The order of the low levels of O₂¹⁴⁺ at R = 0.15 bohr

Two electrons move in the continuum around fixed nuclei: O(1) and O(2) are a distance R apart, where R = 0.15. In atomic units Ĥ = h₁ + h₂ + 1/r₁₂, with h = −∇²/2 − 8/r_O(1) − 8/r_O(2). Energies omit the nuclear repulsion, 64/0.15 ≈ 426.667. The point group is D∞h, of whose rotations about the z axis only multiples of 45° are used to sort the states. Levels are numbered 1¹Σg⁺, 2¹Σg⁺, … in each sector. How much of their order can be proved?

Bounds are rounded outwards (lower ones down, upper ones up). Gaps come from the printed numbers.

The states of h below −6.6 are counted by the eigenvalues above 1 of its Birman–Schwinger kernel. Expanding that in 1300 Sturmians, with a bound on the rest, shows that eigenvalue number 31 is at most 0.91, so there are only 30: 6×σg + 4×σu + 4×πu + 2×πg + 2×δg + δu + φu. Gaussian orbitals |i⟩ approximate those, and 2×σu + 2×πu + δg + πg + 2×σg more allow for correlation. Bounds on their residuals prove h ≥ Σ eᵢ|i⟩⟨i| − 6.6(1 − P), where P projects on all 42. These are the main ones used below, with their radius about the centre of charge and their e:

orbital | √⟨r²⟩ | e
1σg | 0.155 | −87.190
1σu | 0.291 | −37.672
1πu | 0.370 | −29.786
2σg | 0.494 | −26.131
2σu | 0.76 | −15.640
3σg | 0.69 | −14.502
1πg | 0.69 | −14.343
1δg | 0.72 | −13.981
2πu | 0.88 | −13.567
4σg | 1.0 | −12.396
3σu | 1.4 | −8.564

Without repulsion a configuration has its bare energy, the sum of its e. A state with an electron outside P is only known to lie above −87.190 − 6.6 = −93.790, a ceiling on every bound from these orbitals. Bazley's projection restores part of the repulsion: by Cauchy–Schwarz, 1/r₁₂ is at least the operator that is (Q r₁₂ Q)⁻¹ on a set Q of configurations and 0 elsewhere, so that replacement lowers every level. Here Q holds all 1764 products, and the true Ĥ in the same space gives upper bounds (15 s). Each gap is relative to the level's distance below the one-electron ion at −87.188.

level | leading configuration (uncertified) | its bare energy | lower | upper | gap
1¹Σg⁺ | (1σg)² over 99% | −87.190 − 87.190 = −174.380 | −168.290 | −167.824 | 0.58%
1³Σu⁺ | 1σg 1σu over 99% | −87.190 − 37.672 = −124.862 | −121.380 | −121.316 | 0.19%
1¹Σu⁺ | 1σg 1σu 99% | −87.190 − 37.672 = −124.862 | −120.178 | −119.834 | 1.1%
1³Πu | 1σg 1πu over 99% | −87.190 − 29.786 = −116.976 | −113.973 | −113.931 | 0.16%
1¹Πu | 1σg 1πu 99% | −87.190 − 29.786 = −116.976 | −113.491 | −113.339 | 0.58%
1³Σg⁺ | 1σg 2σg over 99% | −87.190 − 26.131 = −113.321 | −110.981 | −110.953 | 0.12%
2¹Σg⁺ | 1σg 2σg over 99% | −87.190 − 26.131 = −113.321 | −110.613 | −110.477 | 0.58%
2³Σu⁺ | 1σg 2σu 99% | −87.190 − 15.640 = −102.830 | −101.171 | −101.137 | 0.24%
2¹Σu⁺ | 1σg 2σu 98% | −87.190 − 15.640 = −102.830 | −100.979 | −100.874 | 0.77%
2³Σg⁺ | 1σg 3σg 99% | −87.190 − 14.502 = −101.692 | −99.986 | −99.914 | 0.57%
3¹Σg⁺ | 1σg 3σg 99% | −87.190 − 14.502 = −101.692 | −99.969 | −99.890 | 0.62%
1³Πg | 1σg 1πg 99% | −87.190 − 14.343 = −101.533 | −99.851 | −99.788 | 0.50%
1¹Πg | 1σg 1πg 99% | −87.190 − 14.343 = −101.533 | −99.837 | −99.767 | 0.56%
1³Δg | 1σg 1δg 99% | −87.190 − 13.981 = −101.171 | −99.545 | −99.491 | 0.44%
1¹Δg | 1σg 1δg 99% | −87.190 − 13.981 = −101.171 | −99.536 | −99.477 | 0.48%
2³Πu | 1σg 2πu 99% | −87.190 − 13.567 = −100.757 | −99.284 | −99.260 | 0.20%
2¹Πu | 1σg 2πu 98% | −87.190 − 13.567 = −100.757 | −99.171 | −99.110 | 0.51%
3³Σg⁺ | 1σg 4σg 99% | −87.190 − 12.396 = −99.586 | −98.348 | −98.314 | 0.31%
4¹Σg⁺ | 1σg 4σg 98% | −87.190 − 12.396 = −99.586 | −98.245 | −98.173 | 0.66%
3³Σu⁺ | 1σg 3σu 99% | −87.190 − 8.564 = −95.754 | −94.820 | −94.758 | 0.82%
3¹Σu⁺ | 1σg 3σu 98% | −87.190 − 8.564 = −95.754 | −94.753 | −94.643 | 1.5%

The same calculation puts every other level at −94.376 or above, so exactly 7·1 + 4·2 + 6·3 + 4·6 = 57 states lie lower, counting each level's spin and spatial degeneracy. The proved order is 1¹Σg⁺ < 1³Σu⁺ < 1¹Σu⁺ < 1³Πu < 1¹Πu < 1³Σg⁺ < 2¹Σg⁺ < 2³Σu⁺ < 2¹Σu⁺ < {2³Σg⁺, 3¹Σg⁺} < {1³Πg, 1¹Πg} < {1³Δg, 1¹Δg} < 2³Πu < 2¹Πu < 3³Σg⁺ < 4¹Σg⁺ < 3³Σu⁺ < 3¹Σu⁺, with overlapping enclosures in braces.

Separate Temple–Lehmann bounds with correlated Gaussians narrow 1¹Σg⁺ to [−167.8338313, −167.8338069], 1³Σu⁺ to [−121.319490, −121.319075] and 1¹Σu⁺ to [−119.8469593, −119.8468597].

Where one configuration makes up at least half of both a triplet and a singlet of the same symmetry, the best of these enclosures test Hund's rule. The means are those of the pure configuration in each spin:

configuration | levels | ⟨r₁₂⟩ | ⟨1/r₁₂⟩ | singlet − triplet | lower level
1σg 1σu | 1³Σu⁺, 1¹Σu⁺ | 0.331, 0.268 | 3.58, 5.21 | [1.4721157, 1.4726303] | triplet
1σg 1πu | 1³Πu, 1¹Πu | 0.385, 0.351 | 3.09, 3.76 | [0.440, 0.634] | triplet
1σg 2σg | 1³Σg⁺, 2¹Σg⁺ | 0.486, 0.477 | 2.40, 2.91 | [0.340, 0.504] | triplet
1σg 2σu | 2³Σu⁺, 2¹Σu⁺ | 0.728, 0.722 | 1.72, 1.99 | [0.158, 0.297] | triplet
1σg 3σg | 2³Σg⁺, 3¹Σg⁺ | 0.654, 0.654 | 1.81, 1.85 | [−0.055, 0.096] | undecided
1σg 1πg | 1³Πg, 1¹Πg | 0.664, 0.663 | 1.78, 1.81 | [−0.049, 0.084] | undecided
1σg 1δg | 1³Δg, 1¹Δg | 0.685, 0.685 | 1.71, 1.73 | [−0.045, 0.068] | undecided
1σg 2πu | 2³Πu, 2¹Πu | 0.838, 0.832 | 1.52, 1.69 | [0.089, 0.174] | triplet
1σg 4σg | 3³Σg⁺, 4¹Σg⁺ | 0.980, 0.978 | 1.28, 1.43 | [0.069, 0.175] | triplet
1σg 3σu | 3³Σu⁺, 3¹Σu⁺ | 1.35, 1.35 | 0.980, 1.08 | [0.005, 0.177] | triplet